Ranking 4 shapes of H₆⁵⁺

Shape I: Sites 1–6 are fixed at (0,2,1), (1,1,0), (1,1,2), (2,0,1), (3,1,0) and (4,2,1), in units of 2.8/√3.
Shape II: Sites 1–6 are fixed at (0,2,1), (1,1,0), (1,1,2), (2,0,3), (2,2,1) and (3,3,2), in units of 2.8/√3.
Shape III: Sites 1–6 are fixed at (0,0,2), (1,1,1), (2,0,0), (2,2,2), (3,1,1) and (4,2,2), in units of 2.8/√3.
Shape IV: Sites 1–6 are fixed at (0,0,1), (1,1,0), (1,3,0), (1,3,2), (2,2,1) and (3,3,2), in units of 2.8/√3.
Each site holds a proton. An electron in ℝ³ has H = −½Δ − Σ Zᵢ/rᵢ in atomic units, Zᵢ being the 6 charges and rᵢ its distances to them. How do I, II, III and IV rank by the ground energy E, and by E + U with the nuclear repulsion U?

Bounds are rounded outwards (lower ones down, upper ones up). Differences and the percentage come from the printed bounds.

First, each one's point group, its repulsion, and the upper bound from an atomic orbital exp(−Zᵢrᵢ) on the best site:
I (C₁): U = 6/2.8 + 2/√(31.36/3) + 3/√(62.72/3) + 3/√(86.24/3) + 1/√(125.44/3) is in [4.13174, 4.13175]. Site 2 feels the potential 2/2.8 + 2/3.23 + 1/5.36 ≈ 1.52, and gives E ≤ −2.00.
II (C₂): U = 6/2.8 + 2/√(31.36/3) + 2/√(62.72/3) + 3/√(86.24/3) + 2/5.6 is in [4.11553, 4.11554]. Site 3 feels the potential 3/2.8 + 1/3.23 + 1/4.57 ≈ 1.60, and gives E ≤ −2.08.
III (C₁): U = 6/2.8 + 2/√(31.36/3) + 3/√(62.72/3) + 2/√(86.24/3) + 1/5.6 + 1/√(156.8/3) is in [4.10747, 4.10748]. Site 2 feels the potential 3/2.8 + 1/3.23 + 1/5.36 ≈ 1.57, and gives E ≤ −2.05.
IV (C₁): U = 5/2.8 + 3/√(31.36/3) + 3/√(62.72/3) + 2/√(86.24/3) + 1/5.6 + 1/√(148.96/3) is in [4.06322, 4.06323]. Site 5 feels the potential 4/2.8 + 1/4.57 ≈ 1.65, and gives E ≤ −2.12.

By Lieb's monotonicity theorem, E can't fall if none of the 15 distances shrinks. No matching of equal nuclei does that for any two of I, II, III and IV.

Write E = −k²/2. Relative to −½Δ + k²/2, each k/rᵢ has the eigenvalue 1/n on the nth shell of Sturmians (hydrogen orbitals with exponent k) about its site. Raising these to 1/(N+1) past shell N can only strengthen the attraction, and dropping them only weaken it, so finite matrices enclose E (Birman–Schwinger). The table has these enclosures, and how many of the 6 pairs they order.
N | I | II | III | IV | by E | by E+U | time
2 | [−3.58, −1.24] | [−3.59, −1.26] | [−3.58, −1.23] | [−3.58, −1.23] | 0 | 0 | 0.1 s
4 | [−2.37, −1.90] | [−2.40, −1.93] | [−2.38, −1.90] | [−2.38, −1.90] | 0 | 0 | 0.2 s
6 | [−2.25, −2.14] | [−2.287, −2.198] | [−2.26, −2.15] | [−2.259, −2.159] | 0 | 0 | 0.5 s
8 | [−2.229, −2.198] | [−2.271, −2.242] | [−2.238, −2.205] | [−2.241, −2.211] | 3 | 4 | 2.9 s

N = 8 leaves open I/III, I/IV, III/IV in E, and II/III, II/IV in E + U. The ground state is invariant under its point group, and the same shells give a floor ρ under the second invariant level. So an invariant Gaussian trial function with variance σ² has Temple's E ≥ ⟨H⟩ − σ²/(ρ − ⟨H⟩).
I: 678 functions (29 s) give E ≤ ⟨H⟩ ≤ −2.217311 and σ² ≤ 5.00×10⁻⁵; with ρ = −1.98, E(I) ≥ −2.217311 − 5.00×10⁻⁵/0.237311 ≥ −2.21753.
II: 339 functions (14 s) give E ≤ ⟨H⟩ ≤ −2.259574 and σ² ≤ 4.53×10⁻⁵; with ρ = −1.92, E(II) ≥ −2.259574 − 4.53×10⁻⁵/0.339574 ≥ −2.25971.
III: 678 functions (29 s) give E ≤ ⟨H⟩ ≤ −2.225710 and σ² ≤ 7.29×10⁻⁵; with ρ = −1.99, E(III) ≥ −2.225710 − 7.29×10⁻⁵/0.23571 ≥ −2.22602.
IV: 678 functions (34 s) give E ≤ ⟨H⟩ ≤ −2.229389 and σ² ≤ 4.51×10⁻⁵; with ρ = −1.94, E(IV) ≥ −2.229389 − 4.51×10⁻⁵/0.289389 ≥ −2.22955.

With the best bounds above, the differences in E are IV − II in [0.03002, 0.03033], III − IV in [0.00336, 0.00384] and I − III in [0.00818, 0.00871]. So II < IV < III < I. The widest enclosure is 0.74% of the least difference between II and I, 0.042044. Despite a smaller U, II binds the electron better than I, III binds the electron better than I and IV binds the electron better than I, among others. The single orbitals wrongly put IV below II. The differences in E + U are II − IV in [0.02197, 0.02230], III − II in [0.02548, 0.02595] and I − III in [0.03244, 0.03299]. So IV < II < III < I. II beats III although its nuclei repel more.